Thermal correlation of the spin-½ XY ferromagnet in a field on the sawtooth chain at T = 5

The infinite sawtooth chain has sites A and B in each cell (x). The bonds are A–A(1), A–B, A–B(−1) and their translates, where a bare letter means cell 0. Each site has Pauli matrices X, Y, Z, and H is the sum of −XᵢXⱼ − YᵢYⱼ over bonds and −2 Zᵢ over sites. Bound ⟨X₁X₂⟩, where spin 1 is on A and spin 2 is on A(1), in any equilibrium state at temperature T = 5 that has all of H's symmetries.

Bounds are rounded outwards (lower ones down, upper ones up), unless marked "about". Gaps come from the printed numbers.

In equilibrium no local operator a can lower the free energy, which gives the energy–entropy balance ⟨a†[H,a]⟩/T ≥ ⟨a†a⟩ ln(⟨a†a⟩/⟨aa†⟩). The right side is convex, and so at least its tangent (1 + t)⟨a†a⟩ − c⟨aa†⟩ whenever c ≥ eᵗ.

Number the nearby sites 3 = A(−1), 4 = B, 5 = B(−1), 6 = A(2), 7 = B(1). Then [H, X₁] = 2iZ₁Y₂ + 2iZ₁Y₃ + 2iZ₁Y₄ + 2iZ₁Y₅ − 4iY₁ and [H, Z₁] = 2iY₁X₂ + 2iY₁X₃ − 2iX₁Y₂ − 2iX₁Y₃ + 2iY₁X₄ − 2iX₁Y₄ + 2iY₁X₅ − 2iX₁Y₅, and so on. Symmetry, with complex conjugation, reduces the averages needed below to m₁ = ⟨X₁X₂⟩, m₂ = ⟨Z₁Z₂⟩, m₃ = ⟨X₁X₄⟩, m₄ = ⟨X₂X₃⟩, m₅ = ⟨X₂X₅⟩, m₆ = ⟨Z₁⟩ and m₇ = ⟨Z₁Z₄⟩. Each inequality is scaled to whole numbers.

For a lower bound:
a = X₁X₂ + Y₁Y₂ − Z₁Z₂ has ⟨a†a⟩ = 3 + 4m₁ − 2m₂, ⟨aa†⟩ = 3 + 4m₁ − 2m₂ and ⟨a†[H,a]⟩ = 16m₁ + 48m₃ + 16m₄ + 16m₅, and with t = 0, c = 1 gives m₁ + 3m₃ + m₄ + m₅ ≥ 0.
a = Z₂ − iX₁Y₂ + iY₁X₂ − Z₁ has ⟨a†a⟩ = 4 − 8m₁ − 4m₂, ⟨aa†⟩ = 4 + 8m₁ − 4m₂ and ⟨a†[H,a]⟩ = −16 + 48m₁ + 16m₂ + 16m₃ − 16m₄ − 16m₅, and with t = 1/2, c = 5/3 gives −19 + 262m₁ + 19m₂ + 24m₃ − 24m₄ − 24m₅ ≥ 0.
a = X₂ + X₁ − iY₁Z₂ − iZ₁Y₂ has ⟨a†a⟩ = 4 + 4m₂, ⟨aa†⟩ = 4 + 8m₁ − 4m₂ and ⟨a†[H,a]⟩ = −8 + 16m₁ − 8m₂ + 32m₃ + 32m₆, and with t = 1, c = 11/4 gives 7 + 126m₁ − 103m₂ + 32m₃ + 32m₆ ≥ 0.
The positive operator (1 − X₂X₄)(1 − X₁X₄) gives 1 + m₁ − 2m₃ ≥ 0.
Added with weights 114, 5, 1, 242, these make 154 + 1792m₁ − 8m₂ + 10m₃ − 6m₄ − 6m₅ + 32m₆ ≥ 0. As no m exceeds 1 in size, m₁ ≥ −27/224, about −0.121.

For an upper bound:
a = X₁X₂ + Y₁Y₂ + Z₁Z₂ has ⟨a†a⟩ = 3 − 4m₁ − 2m₂, ⟨aa†⟩ = 3 − 4m₁ − 2m₂ and ⟨a†[H,a]⟩ = 16m₁ + 16m₃ − 16m₄ − 16m₅, and with t = 0, c = 1 gives m₁ + m₃ − m₄ − m₅ ≥ 0.
a = X₂ + X₁Z₂ + iY₁ + iZ₁Y₂ has ⟨a†a⟩ = 4 − 4m₂, ⟨aa†⟩ = 4 + 4m₂ and ⟨a†[H,a]⟩ = 32m₃, and with t = 1, c = 11/4 gives 15 + 95m₂ + 32m₃ ≥ 0.
a = Z₂ + iX₁Y₂ − iY₁X₂ − Z₁ has ⟨a†a⟩ = 4 + 8m₁ − 4m₂, ⟨aa†⟩ = 4 − 8m₁ − 4m₂ and ⟨a†[H,a]⟩ = 16 + 48m₁ − 16m₂ + 48m₃ + 16m₄ + 16m₅, and with t = 2, c = 15/2 gives 53 − 186m₁ − 53m₂ + 24m₃ + 8m₄ + 8m₅ ≥ 0.
The positive operator (1 − X₂X₄)(1 − Y₂Y₄) gives 1 − 2m₃ − m₇ ≥ 0.
The positive operator (1 + Z₂Z₄)(1 + Z₁Z₄) gives 1 + m₂ + 2m₇ ≥ 0.
Added with weights 53, 3, 7, 152, 76, these make 644 − 1249m₁ − 10m₂ + 13m₃ + 3m₄ + 3m₅ ≥ 0. As no m exceeds 1 in size, m₁ ≤ 673/1249, about 0.539.

Imposing this for every a on k connected sites, at 12 equally spaced t up to ±1.375, with stationarity and positive density matrices on k + 1 sites, is a semidefinite program. Gaps are relative to a 14-site cluster's uncertified 0.19.
k | shapes of k sites | unknown averages | m₁ ≥ | m₁ ≤ | gap | time
1 | 2 | 6 | −0.682 | 1.000 | 885% | 0.3 s
2 | 2 | 25 | −0.004 | 0.419 | 223% | 0.3 s
3 | 4 | 106 | 0.083 | 0.318 | 124% | 6 s

At k = 3, the range is [−0.708, 0.708] without the balance inequalities, [0.059, 0.554] with only the negative t, [0.072, 0.318] with only the positive t, and [0.080, 0.332] with four t up to ±1.125. Leaving out stationarity gives [0.083, 0.321]. At other temperatures, with the t spaced to suit, it is [0.044, 0.061] at T = 20, [0.072, 0.139] at T = 10, [0.063, 0.549] at T = 5/2 and [0.066, 0.612] at T = 5/4.